A parabolic quantum dot with Dresselhaus coupling in a magnetic field

An electron in the continuum plane has H = ½π² + 4.5r² + 1.25(σ_xπ_x − σ_yπ_y), with π = p + 1.25(−y, x) for a field B = 2.5, Pauli matrices σ and ħ = m = e = 1. Enclose E, the lowest level with J = L_z − σ_z/2 = −3/2.

Bounds, including intermediate ones, are rounded outwards (lower ones down, upper ones up). Relative gaps and percentages come from the printed numbers.

The Fock–Darwin frequencies are Ω = √(9 + 1.5625) = 3.25 and Ω ± B/2 = 4.5 and 2. With n₊ and n₋ circular quanta, L_z = n₊ − n₋ and the energy is 3.25 + 4.5n₊ + 2n₋. The coupling raises n₊ while turning ↓ to ↑, with the squared element (1.25·4.5)²(n₊ + 1)/3.25 = (2025/208)(n₊ + 1), and raises n₋ while turning ↑ to ↓, with (25/13)(n₋ + 1). The sector is a chain with energies aᵢ and bonds bᵢ from i to i + 1:
i | n₊, n₋, spin | aᵢ | bᵢ²
0 | 0, 1, ↑ | 5.25 | 50/13
1 | 0, 2, ↓ | 7.25 | 2025/208
2 | 1, 2, ↑ | 11.75 | 75/13
3 | 1, 3, ↓ | 13.75 | 2025/104
4 | 2, 3, ↑ | 18.25 | 100/13
5 | 2, 4, ↓ | 20.25 | 6075/208
6 | 3, 4, ↑ | 24.75 | 125/13
7 | 3, 5, ↓ | 26.75 | 2025/52

Read as a gauge field, the coupling costs 1.5625, and the diamagnetic inequality gives H ≥ 3 − 1.5625 = 1.4375. Completing a square on each mode instead leaves 3.25 − 225/104 for ↓ and 3.25 − 25/26 for ↑, so H ≥ 113/104.

Cutting the chain gives upper bounds. For lower bounds, Cauchy–Schwarz trades each bond b of the tail for shifts −w and −b²/w of its two sites. If the tail then stays above ε, there are at most as many levels below ε as negative pivots dᵢ = aᵢ − ε − bᵢ²/dᵢ₊₁.

Keep 3 sites, with w alternating between 0.67 and 1.5 from b₂ on. Site 3 becomes 13.75 − 1.5 − (75/13)/0.67 ≥ 3.639, and site 4 becomes 18.25 − 0.67 − (2025/104)/1.5 ≥ 4.599. Every two sites these rise by 3.6 and 0.0096. At ε = 3.606:
  d₂ = 8.144 − 0.67 ≈ 7.474
  d₁ = 3.644 − (2025/208)/7.474 ≈ 2.3414
  d₀ = 1.644 − (50/13)/2.3414 ≈ 0.0013
With no negative pivots, E ≥ 3.606. The plain cut at ε = 3.648 has
  d₂ = 8.102
  d₁ = 3.602 − (2025/208)/8.102 ≈ 2.400374
  d₀ = 1.602 − (50/13)/2.400374 ≈ −0.00031
With one negative pivot, E ≤ 3.648.

Keep 6 sites, with w alternating between 1.5 and 0.45 from b₅ on. Site 6 becomes 24.75 − 0.45 − (6075/208)/1.5 ≥ 4.828846, and site 7 becomes 26.75 − 1.5 − (125/13)/0.45 ≥ 3.882478. Every two sites these rise by 0.0096 and 2.2. At ε = 3.607519:
  d₅ = 16.642481 − 1.5 ≈ 15.14248
  d₄ = 14.642481 − (100/13)/15.14248 ≈ 14.134486
  d₃ = 10.142481 − (2025/104)/14.134486 ≈ 8.764917
  d₂ = 8.142481 − (75/13)/8.764917 ≈ 7.4842625
  d₁ = 3.642481 − (2025/208)/7.4842625 ≈ 2.34167455
  d₀ = 1.642481 − (50/13)/2.34167455 ≈ 0.00000090
With no negative pivots, E ≥ 3.607519. The plain cut at ε = 3.607542 has
  d₅ = 16.642458
  d₄ = 14.642458 − (100/13)/16.6425 ≈ 14.18025
  d₃ = 10.142458 − (2025/104)/14.18025 ≈ 8.76934
  d₂ = 8.142458 − (75/13)/8.76934 ≈ 7.48457146
  d₁ = 3.642458 − (2025/208)/7.48457146 ≈ 2.34170525
  d₀ = 1.642458 − (50/13)/2.34170525 ≈ −0.00000057
With one negative pivot, E ≤ 3.607542.

In exact arithmetic, with gaps relative to the oscillator energy 3.25:
sites | first w | lower | upper | relative gap | seconds
1 | 1.8 | 3.4 | 5.3 | 0.58 | 0.03
2 | 1.5 | 3.52 | 4.05 | 0.16 | 0.04
3 | 0.67 | 3.606 | 3.648 | 0.013 | 0.04
4 | 1.5 | 3.6068 | 3.6135 | 0.0021 | 0.05
5 | 0.51 | 3.60751 | 3.60776 | 7.7e-5 | 0.04
6 | 1.5 | 3.607519 | 3.607542 | 7.1e-6 | 0.04
8 | 1.5 | 3.607520934 | 3.607520967 | 1.0e-8 | 0.05

The eigenstate's weights on sites 0 to 5 are about 0.54544, 0.38257, 0.06649, 0.00499, 4.9e-4 and 1.6e-5 (uncertified). They give ⟨σ_z⟩ ≈ 0.225. Second-order perturbation theory from site 0 gives 5.25 − (50/13)/2 ≈ 3.327, which is below the best lower bound by 8.6% of 3.25.

The lowest level at six values of J:
J | without the coupling | lower | upper
3/2 | 7.75 | 4.97161 | 4.97162
1/2 | 3.25 | 1.59069 | 1.59070
−1/2 | 3.25 | 2.14507 | 2.14508
−3/2 | 5.25 | 3.60752 | 3.60753
−5/2 | 7.25 | 5.18965 | 5.18966
−7/2 | 9.25 | 6.83474 | 6.83475
Of these, J = 1/2 is the lowest. Any other J has n₊ ≥ 2 or n₋ ≥ 4, so its quanta carry at least 8. Completing squares with a share 0.5 of that energy absorbs the coupling, and leaves at least 3.25 + 0.5·8 + min(−(225/104)/0.5, −(25/26)/0.5) ≥ 2.923, so J = 1/2 is the ground state.